Delsarte–Yudin bounds for 33 particles on the sphere S⁷ with the attractive–repulsive power law r² − 3r

N = 33 classical particles lie on the unit sphere in ℝ⁸, and r is the chord between two. The energy E sums r² − 3r over all 528 pairs, and E₀ is its minimum. Particles may coincide.

Bounds, including those on the energy's second difference in N, are rounded outwards (lower ones down, upper ones up). Gaps and the slack on the trial come from the printed bounds.

Write r² − 3r as f(t), with t = x·y = 1 − r²/2. The zonal polynomials of S⁷ are P₁ = t, P₂ = (8t² − 1)/7, P₃ = (10t³ − 3t)/7, P₄ = (40t⁴ − 20t² + 1)/21, P₅ = (56t⁵ − 40t³ + 5t)/21, … By the addition theorem, each structure factor S_k = 1 + (2/33) Σ_pairs P_k(t) is a sum of squares. For h = Σ c_k P_k,
E = 544.5 c₀ − 16.5 h(1) + Σ_pairs (f − h) + 16.5 Σ_(k≥1) c_k S_k,
so E₀ ≥ 544.5 c₀ − 16.5 h(1) if h ≤ f and c₁, c₂, … ≥ 0. Numerically f = −2.17 + 0.223 P₁ + 0.572 P₂ + 0.289 P₃ + 0.181 P₄ + 0.126 P₅ + 0.0933 P₆ + 0.0724 P₇ + 0.0580 P₈ + … No coefficient with 1 ≤ k ≤ 20 is below −10⁻⁵.

Linear programs find h, and interval arithmetic proves h ≤ f. The dual optimum (uncertified) gives a particle w partners at each contact point t, and its first negative S_k shows the least degree worth trying next.
degree | t (w) with w ≥ 0.01 | f(t) | lower bound | next S_k ≤ −0.002 (k ≤ 14) | seconds
1 | −0.031 (32) | −2.246 | −1185.9 | S₂ = −3.5 | 0.03
2 | −1 (3), 0.069 (29) | −2, −2.232 | −1166.94 | S₃ = −2.8 | 0.05
3 | −0.477 (10.5), 0.186 (21.5) | −2.202, −2.2 | −1161.948 | – | 0.04

The best of 300 descents has, numerically, 17 kinds of site, with t from −0.62 to 0.329. Its S_k start 2.3×10⁻⁶, 0.00022, 0.0086, 0.83, 1.8, 1.0, 0.64, 1.0. Its verified energy gives −1161.948 ≤ E₀ ≤ −1161.699. Random positions average −1144.70, so the correlation energy (the amount that the upper bound saves) is 17.00. Relative to the correlation energy, the gap is 142% at degree 1, 31% at 2 and 1.5% at 3.

A short certificate is exactly
h = −2.17542 + 0.1881 P₁ + 0.4774 P₂ + 0.1425 P₃,
with h ≤ f proved on 14 subintervals. It has h(1) = −1.36742 against f(1) = 0, so E₀ ≥ −1161.954. Its slack on the trial is 0.255. From unrounded values, the S_k supply 8.7% of that, including S₃ (8.0%). The table shares out the rest, assigning the trial's pairs to the nearest local minimum of f − h.
t | P₁, P₂, P₃ | f | h | pairs | share of slack
−0.477 | −0.477, 0.117, 0.049 | −2.20216 | −2.20217 | 160 | 20.9%
0.185 | 0.185, −0.104, −0.07 | −2.20014 | −2.20016 | 368 | 70.4%

The same h gives E₀ ≥ −1.08771N² + 0.68371N for every N.
N | lower | upper
31 | −1024.095 | −1023.911
32 | −1091.937 | −1091.717
33 | −1161.954 | −1161.699
34 | −1234.147 | −1233.851
35 | −1308.515 | −1308.206
With the best bounds for 33, this puts E₀(34) − 2E₀(33) + E₀(32) between −2.7 and −1.6.